Barta bounds for the 6gφ level of SiF²²⁺ at R = 0.5

An electron in ℝ³ has H = −½Δ − 14/r_A − 9/r_B in atomic units, with A and B fixed 0.5 apart. With ξ = (r_A+r_B)/0.5 and η = (r_B−r_A)/0.5, 6gφ is ρ³e^(3iφ)f(ξ)g(η), in cylindrical ρ and φ, where f has one node and g has one node. We enclose its energy E without any integral.

Bounds are rounded outwards (lower ones down, upper ones up). Gaps come from the printed bounds.

For E = −8p², 2r_Ar_B(H−E) acts on fg as the sum of
X = −(ξ²−1)∂² − 8ξ∂ + p²(ξ²−1) − 11.5ξ and Y = −(1−η²)∂² + 8η∂ + p²(1−η²) − 2.5η.
X's second eigenvalue α and Y's second β grow with p and cancel at 6gφ, so α + β ≥ 0 at some p proves E ≥ −8p². Barta's inequality, applied between the nodes, keeps them within the ranges of Xf/f and Yg/g for trial functions with the right numbers of nodes. These ratios have poles unless Xf and Yg vanish at the nodes.

From below, take p = 0.954, t = (ξ−1)/(ξ+1) in [0,1), and f = (ξ+1)^(2.028) e^(−0.954ξ)h(t). Then Xf/f has the term (1.908×6.028 − 11.5)ξ ≥ 0.001424, and the rest is −11.9814 − 10.1968t − [t(1−t)²h″ + (4 − 1.76t − 6.056t²)h′]/h. Put h = (t−0.6861)exp(∫v dt) with v ≈ 0.4312, which makes Xf vanish at 0.6861. That makes the rest
−7.8760 − 2.4348t + 2.1206t² − 0.1859t³,
whose turning and end values are −7.8760 at t = 0, −8.6148 at 0.63 and −8.3762 at 1. Adding the ξ term's 0.001424, α ≥ −8.614.
Put g = (η−0.064)exp(∫v dη) with v = ℓ + (η−0.064)(0.079), where ℓ ≈ 0.2571 has the least degree that makes Yg vanish at 0.064. Then Yg/g = 0.9101 − 2.5η − 0.9101η² − (1−η²)(0.1425 + 0.0398η + 0.0062η²) + 8η(0.2520 + 0.079η) − (−7.8749 − 0.5141η − 0.158η²), the last bracket coming from differentiating the factor (η−0.064). That is
8.6425 − 0.0097η + 0.0161η² + 0.0398η³ + 0.0062η⁴,
whose turning and end values are 8.6348 at η = −1, 8.6468 at −0.49, 8.6415 at 0.18 and 8.6950 at 1. So β ≥ 8.634, α + β ≥ 0.02, and E ≥ −8(0.954)² ≥ −7.281. Here and below, coefficients are shown rounded, but each step and value uses the exact ones.

From above, take p = 0.942, and f = (ξ+1)^(2.104) e^(−0.942ξ)h(t). Then Xf/f has the term (1.884×6.104 − 11.5)ξ ≤ −0.000064, and the rest is −12.380 − 10.739t − [t(1−t)²h″ + (4 − 1.56t − 6.208t²)h′]/h. Put h = (t−0.6938)exp(∫v dt) with v ≈ 0.543, which makes Xf vanish at 0.6938. That makes the rest
−8.785 − 2.561t + 2.873t² − 0.294t³,
whose turning and end values are −8.785 at t = 0, −9.385 at 0.48 and −8.768 at 1. Adding the ξ term's −0.000064, α ≤ −8.76.
Put g = (η−0.064)exp(∫v dη) with v = ℓ + (η−0.064)(0.073), where ℓ ≈ 0.257 has the least degree that makes Yg vanish at 0.064. Then Yg/g = 0.887 − 2.5η − 0.887η² − (1−η²)(0.137 + 0.037η + 0.005η²) + 8η(0.252 + 0.073η) − (−7.887 − 0.514η − 0.146η²)
= 8.638 − 0.004η − 0.026η² + 0.037η³ + 0.005η⁴,
whose turning and end values are 8.584 at η = −1, 8.638 at −0.06, 8.634 at 0.49 and 8.650 at 1. So β ≤ 8.66, α + β ≤ −0.1, and E ≤ −8(0.942)² ≤ −7.09.

At p = 0.954, α's floor −8.614 becomes −11.52 with the node 0.6861 at 0.6761 and −11.21 with the node 0.6861 at 0.6961. At p = 0.954, β's floor 8.634 becomes 6.68 with the node 0.064 at 0.014, 6.68 with the node 0.064 at 0.114 and 7.96 without the coefficient 0.079. Without (ξ+1)^(2.028), Xf/f would fall like −3.868ξ and give no bound.

Tuning p, the nodes and the polynomials in the two exponents, of the listed degrees in t and η, gives these bounds on E. It starts from a fit to the finite-difference results below. The slack is how far the floors lie under α and β at the true p.
degrees | lower | upper | gap/(−E) | slack under α, β | time
1, 1 | −7.44 | −7.07 | 5.1% | 0.04, 0.6 | 60 ms
1, 2 | −7.28 | −7.13 | 2.1% | 0.04, 0.008 | 50 ms
2, 3 | −7.2618 | −7.2563 | 0.076% | 0.006, 0.0001 | 60 ms
2, 4 | −7.2617 | −7.2565 | 0.072% | 0.006, 2×10⁻⁵ | 70 ms
3, 5 | −7.26030 | −7.25974 | 0.0077% | 0.0002, <10⁻⁶ | 60 ms
4, 7 | −7.260254 | −7.260229 | 0.00034% | 4×10⁻⁵, <10⁻⁶ | 90 ms
5, 9 | −7.2602440 | −7.2602410 | 4.1×10⁻⁵% | 1×10⁻⁶, <10⁻⁶ | 0.1 s

Finite differences, uncertified, give E ≈ −7.26024 and α = −β ≈ −8.646, with f vanishing at t ≈ 0.687 and g vanishing at η ≈ 0.064.